Frustrating spins 1/2 on a centred wheel with 10 spokes

All 11 sites have spin s = 1/2. H = Σ J Sᵢ·Sⱼ over 20 bonds:
J = 1 on 1–11, 2–11, 3–11, 4–11, 5–11, 6–11, 7–11, 8–11, 9–11, 10–11
J = −1 on 1–2, 3–4, 5–6, 7–8, 9–10
J = x on 1–10, 2–3, 4–5, 6–7, 8–9
As x rises from 0, bound the first point x* at which the ground state's total spin changes.

Bounds are rounded outwards (lower ones down, upper ones up), and the intercepts and slopes of the states' lines are rounded up. Percentages come from the printed bounds.

Write H = A + xB. For x ≤ 0, Lieb–Mattis applies to the sublattices {1…10} and {11}, of spins 10×1/2 = 5 and 1/2, so S = 9/2. Let E be the lowest energy with S = 9/2, and F that of the other 5 sectors. Certified diagonalization (<0.1 s) gives, at x = 0:
S | multiplets | energy ≥ | slope ⟨B⟩ ≤
1/2 | 132 | −2.251 | −1.391
3/2 | 165 | −2.751 | −0.980
5/2 | 110 | −3.251 | −0.404
7/2 | 44 | −3.751 | 0.346
9/2 | 10 | −4.251 | 1.251
11/2 | 1 | 1.249 | 1.251

Split B into solvable pieces:
  S₁·S₁₀ ≥ −(1/2)×(1/2 + 1) = −0.75; likewise S₂·S₃, S₄·S₅, S₆·S₇ and S₈·S₉
So B ≥ −5×0.75 = −3.75. By Weyl, F ≥ −3.751 − 3.75x while E's state at x = 0 gives E ≤ −4.249 + 1.251x, so x* ≥ 0.498/5.001 ≥ 0.0995.

E and F are concave, so they lie above their chords and below their states' lines ⟨A⟩ + x⟨B⟩. The spin holds while one of E's lines is under F's chords, and has changed once one of F's lines is under E's chords. A coarse scan first finds the spin changed at x = 1, so start there.
x = 1: E ≥ −3.001 with line −4.249 + 1.251x, and F ≥ −4.419 (S = 1/2) with line −1.866 − 2.551x.
  −4.249 + 1.251x minus F's chord is −0.498 at 0 and 1.421 at 1, so x* ≥ 1×0.498/1.919 ≥ 0.25.
  S = 7/2's line from x = 0, −3.749 + 0.346x, minus E's chord is 0.502 at 0 and −0.402 at 1, so x* ≤ 1×0.502/0.904 ≤ 0.56.
x = 0.4: E ≥ −3.751 with line −4.249 + 1.251x, and F ≥ −3.623 (S = 7/2) with line −3.742 + 0.301x.
  [0, 0.4] is safe: at worst, at 0.4, −3.748 < −3.623.
  −4.249 + 1.251x minus F's chord is −0.1256 at 0.4 and 1.421 at 1, so x* ≥ 0.4 + 0.6×0.1256/1.5466 ≥ 0.448.
  −3.742 + 0.301x minus E's chord is 0.1294 at 0.4 and −0.44 at 1, so x* ≤ 0.4 + 0.6×0.1294/0.5694 ≤ 0.537.
x = 0.6: E ≥ −3.501 with line −4.249 + 1.251x, and F ≥ −3.579 (S = 5/2) with line −3.196 − 0.635x.
  −4.249 + 1.251x minus F's chord is −0.1256 at 0.4 and 0.0806 at 0.6, so x* ≥ 0.4 + 0.2×0.1256/0.2062 ≥ 0.521.
x = 0.53: E ≥ −3.5876 with line −4.2499 + 1.2501x, and F ≥ −3.5837 (S = 7/2) with line −3.7385 + 0.2922x.
  [0.4, 0.53] is safe: at worst, at 0.53, −3.587 < −3.584.
  −4.2499 + 1.2501x minus F's chord is −0.003647 at 0.53 and 0.07916 at 0.6, so x* ≥ 0.53 + 0.07×0.003647/0.082807 ≥ 0.5330.
  −3.7385 + 0.2922x minus E's chord is 0.003966 at 0.53 and −0.06218 at 0.6, so x* ≤ 0.53 + 0.07×0.003966/0.066146 ≤ 0.5342.

So 0.5330 ≤ x* ≤ 0.5342. The width is 0.23% of the lower end, and Weyl's bound reached 19% of that end. To first order in x, S = 7/2 would cross at (−3.751 + 4.251)/(1.251 − 0.346) ≈ 0.552. Classical spins start to cant near 0.534. Further diagonalization finds a ground state with S = 7/2 at x = 0.536; S = 1/2 at x = 1, 1.5, 2, 3, 5 and 10.